Bounds on the lowest ²E′ and ⁴A₂′ levels of HeH₃²⁺ (centred triangle, R = 3 bohr)

Three electrons move in the continuum around fixed nuclei: H(1), H(2) and H(3) form an equilateral triangle, at a distance R from He at its centre, where R = 3. In atomic units Ĥ = h₁ + h₂ + h₃ + 1/r₁₂ + 1/r₁₃ + 1/r₂₃, with h = −∇²/2 − 2/r_He − 1/r_H(1) − 1/r_H(2) − 1/r_H(3). Energies omit the nuclear repulsion, 3·2/3 + 3·1/5.196 ≈ 2.577. The point group is D3h, with He at (0, 0, 0), H(1) at (3.00, 0, 0), H(2) at (−1.50, 2.60, 0) and H(3) at (−1.50, −2.60, 0). In each of the sectors ²E′ (transforming like x) and ⁴A₂′ (transforming like y(3x² − y²)), the levels are E₀ ≤ E₁ ≤ …, with each multiplet counted once. Enclose E₀.

Bounds are rounded outwards (lower ones and ρ down, upper ones up). Percentage gaps come from the printed numbers.

The simplest bound unites the centres. With the hydrogen-like g_A = −∇²/2 − 5/r_A, h = (2/5)g_He + (1/5)g_H(1) + (1/5)g_H(2) + (1/5)g_H(3), so dropping the repulsion and filling each g's shells gives at least −28.125 for doublets (1s² 2s) and −18.75 for quartets (1s 2s 2p). The states of h below −0.576 are counted by the eigenvalues above 1 of its Birman–Schwinger kernel. Expanding that in 2024 Sturmians, with a bound on the rest, shows that eigenvalue number 29 is at most 0.982, so there are only 28: 6×a₁′ + 6×e′ + 3×a₂″ + 3×e″ + a₂′. Gaussian orbitals |i⟩ approximate those, and a₂″ + 2×a₁′ + 2×e′ more allow for correlation. Bounds on their residuals prove h ≥ Σ eᵢ|i⟩⟨i| − 0.576(1 − P), where P projects on all 35. These are the main ones used below, with their radius about the centre of charge, their mean inverse distance from each kind of centre (which shows where they sit) and their e:

orbital | √⟨r²⟩ | ⟨1/r_He⟩ | ⟨1/r_H(1)⟩ | e
1a₁′ | 0.868 | 2.00 | 0.33 | −3.0019
1e′ | 2.69 | 0.46 | 0.45 | −1.6273
2a₁′ | 2.90 | 0.50 | 0.46 | −1.5868
1a₂″ | 2.26 | 0.58 | 0.30 | −1.3784
2e′ | 2.9 | 0.47 | 0.39 | −1.2051
1e″ | 3.4 | 0.34 | 0.28 | −0.9736
3e′ | 3.8 | 0.38 | 0.29 | −0.9382
1a₂′ | 4.2 | 0.27 | 0.29 | −0.7842
4e′ | 4.8 | 0.24 | 0.26 | −0.7240

Without repulsion a configuration has its bare energy, the sum of its e. Bazley's projection restores part of the repulsion: by Cauchy–Schwarz, 1/r₁₂ is at least the operator that is (Q r₁₂ Q)⁻¹ on a set Q of orbital pairs and 0 elsewhere. One use of it is to split Ĥ into pairs, as half the sum of hᵢ + hⱼ + 2/rᵢⱼ. Each term is then above −3.894 (³E′) as a triplet and −4.181 (¹A₁′) as a singlet. That gives (3/4)(−3.894 − 4.181) ≥ −6.057 for doublets, which have on average 3/2 pairs of each kind, and (3/2)(−3.894) ≥ −5.841 for quartets, whose three pairs are all triplets. With the three projected repulsions kept together, a state with an electron outside P is only known to lie above the other two electrons' bound plus that electron's −0.576. That is a ceiling on the bounds, at −4.985 − 0.576 = −5.561 for doublets and −4.241 − 0.576 = −4.817 for quartets. With all pairs in Q, the sectors with the lowest bounds are:

sector | lowest configuration | bare | configurations | E₀ ≥
²E′ | (1a₁′)² 1e′ | −3.0019 − 3.0019 − 1.6273 = −7.6311 | 2569 | −5.879
²A₁′ | (1a₁′)² 2a₁′ | −3.0019 − 3.0019 − 1.5868 = −7.5906 | 1393 | −5.853
²A₂″ | (1a₁′)² 1a₂″ | −3.0019 − 3.0019 − 1.3784 = −7.3822 | 1204 | ceiling
²E″ | (1a₁′)² 1e″ | −3.0019 − 3.0019 − 0.9736 = −6.9774 | 2194 | ceiling
²A₂′ | (1a₁′)² 1a₂′ | −3.0019 − 3.0019 − 0.7842 = −6.7880 | 1169 | ceiling
⁴A₂′ | 1a₁′ (1e′)² | −3.0019 − 1.6273 − 1.6273 = −6.2565 | 577 | −5.254
⁴E′ | 1a₁′ 1e′ 2a₁′ | −3.0019 − 1.6273 − 1.5868 = −6.2160 | 1139 | −5.248
⁴E″ | 1a₁′ 1e′ 1a₂″ | −3.0019 − 1.6273 − 1.3784 = −6.0076 | 1039 | −4.895
⁴A₂″ | 1a₁′ 2a₁′ 1a₂″ | −3.0019 − 1.5868 − 1.3784 = −5.9671 | 541 | −4.890
⁴A₁′ | 1a₁′ 1e′ 2e′ | −3.0019 − 1.6273 − 1.2051 = −5.8343 | 570 | −4.842

The next bare energies in ²E′ are (1a₁′)² 2e′ at −7.2089, (1a₁′)² 3e′ at −6.9420 and (1a₁′)² 4e′ at −6.7278. The next bare energies in ⁴A₂′ are 1a₁′ 1e′ 2e′ at −5.8343, 1a₁′ 1e′ 3e′ at −5.5674 and 1a₁′ (2e′)² at −5.4121. With Q limited to pairs of the lowest orbitals (26 s in all), the ceiling and the first two levels' bounds are:

orbitals | ²E′ ceiling | E₀ ≥ | E₁ ≥ | ⁴A₂′ ceiling | E₀ ≥ | E₁ ≥
3 | −5.666 | −6.296 | −6.029 | −5.165 | −5.466 | −5.413
4 | −5.650 | −6.279 | −6.012 | −4.957 | −5.464 | −5.413
5 | −5.648 | −6.277 | −6.010 | −4.834 | −5.464 | −5.413
8 | −5.634 | −5.996 | −5.957 | −4.831 | −5.275 | −5.193
13 | −5.626 | −5.948 | −5.774 | −4.823 | −5.265 | −5.016
18 | −5.624 | −5.945 | −5.712 | −4.822 | −5.264 | −4.911
28 | −5.621 | −5.941 | ceiling | −4.821 | −5.260 | ceiling
30 | −5.578 | −5.899 | ceiling | −4.820 | −5.260 | ceiling
35 | −5.561 | −5.879 | ceiling | −4.817 | −5.254 | ceiling

For a normalized ψ of K symmetrized correlated Gaussians, λ = ⟨Ĥ⟩ is an upper bound and r = (Ĥ − λ)ψ is the residual. If λ < ρ ≤ E₁, then (Ĥ − E₀)(Ĥ − ρ) ≥ 0, which gives Temple's E₀ ≥ λ − ‖r‖²/(ρ − λ). Even with half its kinetic energy, h is certified to stay above −6. So with T the electrons' kinetic energy and any s > 0, Ĥ + c ≥ (T + s)/2 for c = 18 + s/2. Dividing the product by Ĥ + c discounts the residual's short wavelengths, and gives the weighted bound E₀ ≥ λ − μ(ρ + c)/(ρ − λ) for a certified μ ≥ 2⟨r|(T + s)⁻¹|r⟩. Both norms are rounded up far enough to cover the rounding of λ.

²E′ has ρ = −5.561, s = 5 and c = 20.5:

K | λ | ‖r‖² | μ | Temple's bound | weighted bound | seconds
2 | −5.629 | 6.71 | 0.198 | −104.4 | −49.128 | 0.2
4 | −5.729 | 5.10 | 0.0959 | −36.1 | −14.257 | 0.4
8 | −5.768 | 3.96 | 0.0422 | −24.9 | −8.814 | 1.2
16 | −5.790 | 2.64 | 0.0159 | −17.4 | −6.828 | 2.8
32 | −5.797 | 1.63 | 0.00549 | −12.71 | −6.145 | 8.3
64 | −5.7999 | 0.720 | 0.00134 | −8.82 | −5.8837 | 33
128 | −5.8005 | 0.387 | 0.000336 | −7.42 | −5.8215 | 150

In the last row ρ − λ = 0.2395, so the weighted bound subtracts 0.000336·14.939/0.2395 ≤ 0.0210.

⁴A₂′ has ρ = −4.817, s = 5 and c = 20.5:

K | λ | ‖r‖² | μ | Temple's bound | weighted bound | seconds
2 | −5.085 | 5.16 | 0.185 | −24.4 | −15.911 | 0.2
4 | −5.193 | 3.76 | 0.0639 | −15.2 | −7.859 | 0.4
8 | −5.226 | 2.65 | 0.0226 | −11.71 | −6.093 | 1.3
16 | −5.237 | 1.63 | 0.00691 | −9.12 | −5.496 | 3.4
32 | −5.2413 | 0.770 | 0.00175 | −7.06 | −5.3060 | 13
64 | −5.2421 | 0.411 | 0.000393 | −6.209 | −5.2566 | 49
128 | −5.24232 | 0.208 | 7.70×10⁻⁵ | −5.732 | −5.24516 | 170

In the last row ρ − λ = 0.42532, so the weighted bound subtracts 7.70×10⁻⁵·15.683/0.42532 ≤ 0.00284.

Here are the lower bounds together. In brackets is each one's gap to the best upper bound, relative to the ionization energy (the ion's ground energy, from a separate trial function, less this level's upper bound: −4.910 + 5.800 = 0.890 for ²E′) and the mean electron repulsion (0.918 for ⁴A₂′).

method | ²E′ | ⁴A₂′
united centres | −28.125 (2508%) | −18.75 (1471%)
bare | −7.6311 (206%) | −6.2565 (110%)
pairs | −6.057 (29%) | −5.841 (65%)
Bazley, 35 orbitals | −5.879 (8.8%) | −5.254 (1.3%)
Temple | −7.42 (182%) | −5.732 (53%)
weighted | −5.8215 (2.4%) | −5.24516 (0.31%)
E₀ ∈ | [−5.8215, −5.8005] | [−5.24516, −5.24232]

⁴A₂′ − ²E′ is in [0.55534, 0.57918], and the first row whose bound on ⁴A₂′ proves that order is "Bazley, 35 orbitals". Adding at least 2.577 for the centres puts ²E′ above −3.245, at least 0.102 above separated ground-state He + H + H⁺ + H⁺ (at most −(2 − 5/16)² − 1/2 ≤ −3.347, by a screened 1s² trial function). Adding at least 2.577 for the centres puts ⁴A₂′ above −2.669, at least 0.331 above separated ground-state He⁺ + H + H + H⁺ (−2 − 1/2 − 1/2 = −3). With only ²A₁′ ≥ −5.853 from Bazley's projection, this does not prove ²E′ to be the lowest doublet. With only ⁴E′ ≥ −5.248 from Bazley's projection, this does not prove ⁴A₂′ to be the lowest quartet. The last trial functions have these means, which are not bounds (Σ runs over the electrons or their pairs, and equivalent centres are averaged):

state | kinetic energy | r₁₂ | Σ1/rᵢⱼ | Σ1/r_He | Σ1/r_H(1)
²E′ | 3.389 | 2.77 | 1.567 | 3.650 | 1.152
⁴A₂′ | 3.122 | 3.78 | 0.918 | 2.693 | 1.299